Two electrons on a ring with a lattice of two wells

Two electrons (ħ = m = 1) move in the continuum on a ring of circumference 6, with −3 ≤ x ≤ 3, in the potential v(x) = −2 cos(πx/1.5). They have the softened Coulomb repulsion w(r) = 1/√(r² + 0.0625) along the chord r = (6/π)|sin(πΔx/6)|. E is the lowest singlet without flux. What does a flux Φ of half a quantum do?

Bounds, including those on w and one-electron levels, are rounded outwards (lower ones down, upper ones up). Gaps come from the printed numbers.

The lowest one-electron levels are:
Φ | orbital | free wavenumber | energy to first order in v | certified at least
0 | 1 | 0 | 0 + 0 | −0.714
0 | 2, 3 | ±(1/3)π | 0.548 + 0 ± 1.000 | −0.634, 1.269
½ | 1, 2 | ±(1/6)π | 0.137 + 0 ± 0 | −0.676, −0.676
Dropping w gives E ≥ −2 × 0.714 = −1.428, and w ≥ w(6/π) ≥ 0.519 raises that to −0.909.

A preliminary trial state gives E ≤ −0.79. Bazley's inequality w ≥ P[P(w + c)⁻¹P]⁻¹P − c holds for any projection P and shift c > 0. If P keeps the orbital products with energy under the cutoff −0.79 + c, all others stay at or above −0.79, and a finite matrix gives the bound. For the orbitals (1,1) alone, ⟨w⟩ ≈ 1.346 would become 1/0.4993 − 1 ≈ 1.003 at c = 1. The cutoff 0.21 keeps (1,1), (1,2) and (2,2), where 1/(w + 1) ≈ [[0.499, 0, −0.147], [0, 0.349, 0], [−0.147, 0, 0.493]]. From unrounded entries and orbital energies, H becomes [[−0.232, 0, 0.655], [0, 0.516, 0], [0.655, 0, −0.043]], which gives −0.800. The final trial state's main configurations in the first eight orbitals have these uncertified weights.
orbitals | energy | in that matrix's lowest state | in the final trial state
(1,1) | −2 × 0.714 = −1.428 | 0.5714 | 0.5669
(2,2) | −2 × 0.634 = −1.268 | 0.4286 | 0.4327
(3,3) | 2 × 1.269 = 2.538 | left out | 0.0002
all others | – | under 0.0005 | 0.0002

Rayleigh–Ritz gives upper bounds, and gaps are relative to w's effect, 0.630.
c | cutoff | states | lower | upper | gap | time
1 | 0.21 | 3 | −0.7997 | −0.7960 | 0.59% | 70 ms
3 | 2.21 | 9 | −0.7980 | −0.7965 | 0.24% | 70 ms
10 | 9.21 | 29 | −0.797783 | −0.797743 | 0.0063% | 80 ms
30 | 29.21 | 92 | −0.7977702 | −0.7977676 | 0.00041% | 0.10 s
At the fixed cutoff 9.21, c = 0.5 gives −0.797933, c = 5 gives −0.797810, c = 10 gives −0.797783 and c = 11 gives only the omitted states' 9.21 − 11 = −1.79. Altogether −0.7977702 ≤ E ≤ −0.7977676.

The same method encloses the other states.
state | bound without w | main orbitals and weight | lower | upper | minus E
lowest triplet at Φ = 0 | −1.348 | (1,2), over 99% | −0.7917570 | −0.7917472 | [0.0060106, 0.0060230]
lowest singlet at Φ = ½ | −1.352 | degenerate | −0.7932147 | −0.7932136 | [0.0045529, 0.0045566]
lowest triplet at Φ = ½ | −1.352 | degenerate | −0.794972 | −0.794958 | [0.0027956, 0.0028122]
The flux raises the ground state by between 0.0027956 and 0.0028122. The ground state is a singlet at Φ = 0 and a triplet at Φ = ½.

Other repulsions give:
w | ground state at Φ = 0 | at Φ = ½ | shift
0.1/√(r² + 0.0625) | singlet [−1.32682, −1.32681] | triplet [−1.29580, −1.29579] | [0.03101, 0.03103]
0.25/√(r² + 0.0625) | singlet [−1.22615, −1.22614] | triplet [−1.21216, −1.21215] | [0.01398, 0.01400]
0.5/√(r² + 0.0625) | singlet [−1.07960, −1.07959] | triplet [−1.07292, −1.07291] | [0.00667, 0.00669]
1.5/√(r² + 0.0625) | singlet [−0.51916, −0.51914] | triplet [−0.51762, −0.51761] | [0.00152, 0.00155]